Extinction rate of a population with splitting, hopping and triplet annihilation

Each site of an infinite chain is empty (0) or holds a particle (1). Strings of adjacent sites change as follows:
1 → 0 at rate 1
010 → 101 at rate 0.5
10 → 01 and 01 → 10 at rate 0.25 each
111 → 000 at rate 0.5
Bound the gap α above the empty state: the supremum of the rates at which the mean particle number decays exponentially from every finite start.

Bounds are rounded outwards (lower ones down, upper ones up). Percentages come from the printed bounds.

Let [w] count the occurrences of a pattern w, with * for any site, and let a prime denote the expected rate of change. Empty sites can be eliminated, as in [10] = [1] − [11]. Then
[1]′ = −0.5[1] − [11] − [111]
[11]′ = −2.5[11] + 1.5[1*1] − 2[111] − 0.5[1*11] − 0.5[11*1]
[1*1]′ = 0.5[1] − 0.5[11] − 4[1*1] + [111] + 1.5[1**1] − 2[1111] − 0.5[1**11] − 0.5[11**1]
[111]′ = −4[111] + 0.75[1*11] + 0.75[11*1] − 2[1111] − [11*11]

Lower bounds. These equations need not close. It is enough to find a combination F, at least a multiple of the particle number, with F′ ≤ −γF in every finite configuration; then α ≥ γ.
- F = [1] has F′ = −0.5[1] − [11] − [111]. On the configurations 1, 11, 101, 111, 1001, 1011, 1101, 1111, −F′/F is 0.50, 1.00, 0.50, 1.50, 0.50, 0.83, 0.83, 1.75. In general −F′ − 0.5F = [11] + [111] ≥ 0, so α ≥ 0.5.
- F = 12[1] − 5[11] − 2[1*1] + [111] = 6[1] + 4[01] + 2[001] + [011] has F′ = −7[1] + 1.5[11] + 0.5[1*1] − 8[111] − 3[1**1] + 3.25[1*11] + 3.25[11*1] + 2[1111] + [1**11] + [11**1] − [11*11]. On the configurations 1, 11, 101, 111, 1001, 1011, 1101, 1111, −F′/F is 0.58, 0.66, 0.61, 1.02, 0.71, 0.65, 0.65, 1.06. In general −F′ − 0.58F = 0.04[1] + 0.56[11] + 2.42[111] + 0.25[0101] + 4.5[0111] + 1.84[1001] + 0.41[1010] + 0.84[00011] + [00111] + [01001] + [01011] + [01111] + 0.16[10010] + [11100] ≥ 0, so α ≥ 0.58.

Upper bounds. Ending the process once its particles span more than 3 sites only speeds the decay. The shapes 1, 11, 101, 111 then have the generator G = [[−1.5,0,0.5,0], [2,−2.5,0.5,0], [2,0.5,−4,0], [0,2,1,−4]]. The vector f = (17, 28, 16, 24) has −Gf = (17.5, 28, 16, 24) ≤ 1.03f, so α ≤ 1.03. Widths 2, 4, 6, 9, 12 with f optimized give 1.50, 0.805, 0.670, 0.6301, 0.6241 (the last in 4 s).

An F with F′ ≥ −γF likewise gives α ≤ γ. Linear programs over the patterns up to each length, verified in integers, give:
length | α ≥ | α ≤ | seconds
1 | 0.500 | 2.50 | 0.2
2 | 0.500 | 1.20 | 0.2
3 | 0.595 | 0.795 | 0.2
4 | 0.609 | 0.702 | 0.2
5 | 0.6192 | 0.659 | 0.4
6 | 0.6219 | 0.640 | 0.8
8 | 0.6228 | 0.6273 | 26

So 0.6228 ≤ α ≤ 0.6241, a width of 0.21% of the upper bound. Counts of single sites reach 80% of the upper bound.